Particular solutions in a notched hexagon

The vertices are A(0, 0), B(4, 0), C(2, 1), D(4, 2), E(1, 3) and F(0, 2), anticlockwise. Enclose the lowest eigenvalues of the continuum −∇² with hard walls.

Bounds are rounded outwards (lower ones down, upper ones up), and the relative error ε is rounded up.

In polar coordinates about a corner, with θ = 0 on the next side and continuous across the polygon, write [ν] = J_ν(1.77r) sin νθ. If ν is a multiple of 180°/angle, this vanishes on both adjacent sides. The sum u of the terms below solves −∇²u = 1.77²u exactly, and is fitted to be small on the walls. Every fit starts from an accurate finite-element estimate of the level.

corner | angle | terms | r, θ at (1.2, 1.6) | value there
A | 90° | −2.09[2] + 0.9[4] | 2.000, 53.1° | −1.0116
B | 26.57° | −4.36[6.776] | 3.225, −3.2° | 0.1977
C | 306.87° | 1.22[0.587] + 0.65[1.173] − 0.86[1.760] − 0.49[2.346] + 1.64[2.933] + 0.14[3.519] − 0.32[4.106] | 1.000, 116.6° | 1.1083
D | 45° | −1.87[4] | 2.828, 26.6° | −0.7029
E | 116.57° | 0.26[1.544] + 1.15[3.088] | 1.414, 53.1° | 0.1973
F | 135° | 2.13[4/3] + 0.08[8/3] − 1.4[4] | 1.265, 71.6° | 1.2128

side | u at its midpoint, corner by corner | proved bound on its size along the side
AB | −0.1476 + 0.7029 − 0.1553 − 0.4132 = −0.0132 | 0.019
BC | 0.2757 + 0.2592 − 0.3286 − 0.2103 = −0.0040 | 0.020
CD | 0.7000 − 0.0084 − 0.4079 − 0.2875 = −0.0038 | 0.015
DE | 0.595 − 0.217 + 0.094 − 0.510 = −0.038 | 0.039
EF | −0.395 + 1.195 − 0.394 − 0.394 = 0.012 | 0.027
FA | −1.2534 + 0.9393 − 0.1129 + 0.4311 = 0.0041 | 0.016

On the disc of radius 1 about (1.2, 1.6), the angular mean of u is 1.002 J₀(1.77r), whose square integrates to 1.002²π×1²(J₀² + J₁²), with J₀ = 0.357 and J₁ = 0.581 at the rim. So ‖u‖ ≥ 1.21. Then ε = (wall maximum)√area/‖u‖ ≤ 0.039√8/1.21 ≤ 0.092, and Moler–Payne puts a level between 1.77²/(1 ± ε), in [2.86, 3.46]. It is λ₁, since finite elements prove λ₂ ≥ 6.42. Longer sums, with the wavenumber refitted, give:

terms | relative error ε | lower | upper | time
24 | 0.019 | 3.07 | 3.20 | 0.3 s
32 | 0.0033 | 3.122 | 3.144 | 0.4 s
40 | 0.00095 | 3.1300 | 3.1360 | 0.5 s
48 | 0.00045 | 3.1316 | 3.1345 | 0.6 s

With one corner left out and all 40 terms placed at the others, ε is useless without C (ν = 0.587), 0.026 without F (ν = 4/3), 0.014 without E (ν = 1.544), 0.00095 without B (ν = 6.776), 0.00088 without D (ν = 4) and 0.00071 without A (ν = 2).

Higher levels are enclosed in the same way, and numbered by finite-element bounds on their neighbours.

level | the one before ≤ | the next ≥ | ε, 48 terms | enclosure
2 | 3.14 | 8.30 | 6.9×10⁻⁵ | 6.49411 to 6.49501
3 | 6.50 | 11.0 | 0.00079 | 8.452 to 8.467
4 | 8.46 | 12.8 | 0.00074 | 11.237 to 11.255